⁴¹Cl in the d3/2–f7/2 shell model with pairing and quadrupole forces, spin 5/2

⁴¹Cl is modelled as one proton and eight neutrons outside an inert ³²S core, in the finite basis of the orbits 0d3/2 and 0f7/2 at ε = 0 and 2.9 MeV. They interact only through isovector pairing of time-reversed states, with G = 0.5 MeV (so that a J = 0 pair in one orbit gains (j + ½)G), and the force −0.07 MeV·(r₁r₂/b²)² P₂(cos θ₁₂) between distinct nucleons, for oscillator orbitals of length b. Bound E, the lowest of the 76 levels with spin I = 5/2 and either parity.

Bounds are rounded outwards (lower ones down, upper ones up). Gaps come from the printed numbers.

Diagonal elements of the interaction V, in MeV:
d3/2–d3/2, J = 0…3: −1.17, −0.03, 0.10, −0.03
d3/2–f7/2, J = 2…5: −0.16, 0.05, 0.14, −0.07 (T = 0) and −0.16, 0.05, 0.14, −0.07 (T = 1)
f7/2–f7/2, J = 0…7: −2.34, −0.27, −0.16, −0.02, 0.11, 0.18, 0.11, −0.16
Between J = 0 pairs in d3/2, f7/2, V ≈ [−1.17, −1.41; −1.41, −2.34].

Average over all determinants of protons (d3/2)¹, neutrons (d3/2)⁴ (f7/2)⁴. Pair counts times means of the unrounded V, isospin 0 then 1, are 2.5·(−0.034) + 7.5·(−0.110) for d3/2–d3/2 and 6·(−0.023) for f7/2–f7/2, with a mean of 0 for the other 20 pairs. With Σε = 11.6, this centroid, taken without regard to spin, is 10.55.

H is the sum over 36 pairs of V + (ε₁ + ε₂)/8, whose lowest eigenvalues, with their (J, T), are at least −2.824 (0⁺, 1), −0.035 (1⁺, 0), −0.035 (3⁺, 0) and 0.039 (0⁺, 1). So E ≥ 36·(−2.824) ≥ −101.67. By Sasaki's bound one pair state holds at most (9 − 1)/2 = 4 pairs, so filling the multiplets gives E ≥ 12·(−2.824) + 12·(−0.035) + 12·(−0.035) ≥ −34.73.

Minimizing ⟨H⟩ over two-body density matrices that obey necessary conditions gives a lower bound. Coupled to good angular momentum, the matrix has 24 entries, with ⟨I²⟩ = 35/4 (which fixes the spin only on average) and ⟨T²⟩ ≥ 63/4. D, Q and G require ⟨O†O⟩ ≥ 0 for O = aa, a†a† and a†a, and T1 and T2 require ⟨O†O + OO†⟩ ≥ 0 for a†a†a† and a†a†a, in blocks labelled by the rank, parity and isospin of O. Where a row's optimum clearly violates a block not yet imposed, one is named. The last row gives up isospin averaging, to fix exactly Z = 1 valence proton.
conditions | blocks, largest size | E ≥ | gap | violated eigenvalue | time
D | 16, 2 | −47.95 | 5077% | G(1⁺, 0): −3.7 | 20 ms
DQ | 32, 2 | −44.42 | 4765% | G(1⁺, 0): −2.9 | 30 ms
DG | 40, 2 | 5.33 | 362% | Q(1⁺, 0): −0.061 | 40 ms
DQG | 56, 2 | 5.34 | 361% | T2(5/2⁻, 1/2): −0.087 | 50 ms
+T1 | 89, 7 | 5.35 | 360% | T2(5/2⁻, 1/2): −0.065 | 90 ms
+T2 | 128, 20 | 5.74 | 326% | – | 0.3 s
+sharp Z | 142, 40 | 7.04 | 211% | – | 2 s
From above, diagonalization in the better parity sector (245 states, 80 ms) gives 9.42. So 7.04 ≤ E ≤ 9.42 MeV, with the lower bound from the +sharp Z row, whose own certificate isn't printed. Gaps to that upper bound are shares of 1.13 MeV, the trial state's gain below the centroid.

In the trial state, the DQG certificate's squares make up its gap of 4.08 MeV (G 95%, D 5%, Q under 1%). Of its 24 G blocks, these matter most. Listed, from unrounded values, are the lowest eigenvalue at the DQ optimum, the MeV lost if the block is dropped, its squares' value in the trial state, and the main transitions in its leading square.
block | eigenvalue | loss | value | transitions
(3⁺, 0) | −2.88 | 2.7 | 1.37 | 52% d3/2→d3/2, 48% f7/2→f7/2
(2⁻, 0) | −1.59 | 2.3 | 0.07 | 96% f7/2→d3/2
(5⁻, 0) | −1.28 | 2.0 | 0.19 | 94% f7/2→d3/2, 6% d3/2→f7/2
(5⁺, 0) | −0.62 | 1.1 | 0.98 | 100% f7/2→f7/2
(3⁻, 0) | −1.39 | 1.0 | 0.14 | 90% f7/2→d3/2, 10% d3/2→f7/2
(4⁻, 0) | −1.30 | 0.96 | 0.21 | 91% f7/2→d3/2, 9% d3/2→f7/2
(1⁺, 0) | −2.91 | 0.78 | 0.30 | 73% d3/2→d3/2, 27% f7/2→f7/2
(7⁺, 0) | −0.53 | 0.55 | 0.47 | 100% f7/2→f7/2

The orbits' occupations (uncertified), and the number of pairs in the fullest J = 0 isotriplet:
optimum | d3/2 | f7/2 | pairs
DQ | 4.00 | 5.00 | 20.25
DQG | 4.98 | 4.02 | 2.12
+T1 | 5.09 | 3.91 | 2.15
+T2 | 5.14 | 3.86 | 2.08
diagonalization | 4.94 | 4.06 | 1.27

The lowest level of each of these spins, with the same H, has these two lower bounds and upper bound:
I | DQG | +T2, proton number fixed exactly | E ≤
1/2 | 5.23 | 7.22 | 9.42
3/2 | 5.27 | 6.90 | 6.94
5/2 | 5.34 | 7.04 | 9.42
7/2 | 5.44 | 7.29 | 9.41
9/2 | 5.57 | 7.63 | 9.68
11/2 | 5.73 | 8.06 | 9.67
13/2 | 5.92 | 8.58 | 9.69
Above the I = 3/2 level, I = 7/2 lies at 0.35 to 2.51, I = 1/2 lies at 0.28 to 2.52 and I = 5/2 lies at 0.10 to 2.52 MeV, and I = 9/2, 11/2 and 13/2 lie above it too. A mixture of the I = 3/2 and 13/2 trial states has the same ⟨I²⟩ as I = 5/2 and an energy of at most 7.25, so no further positivity condition could lift that spin's bound above that energy.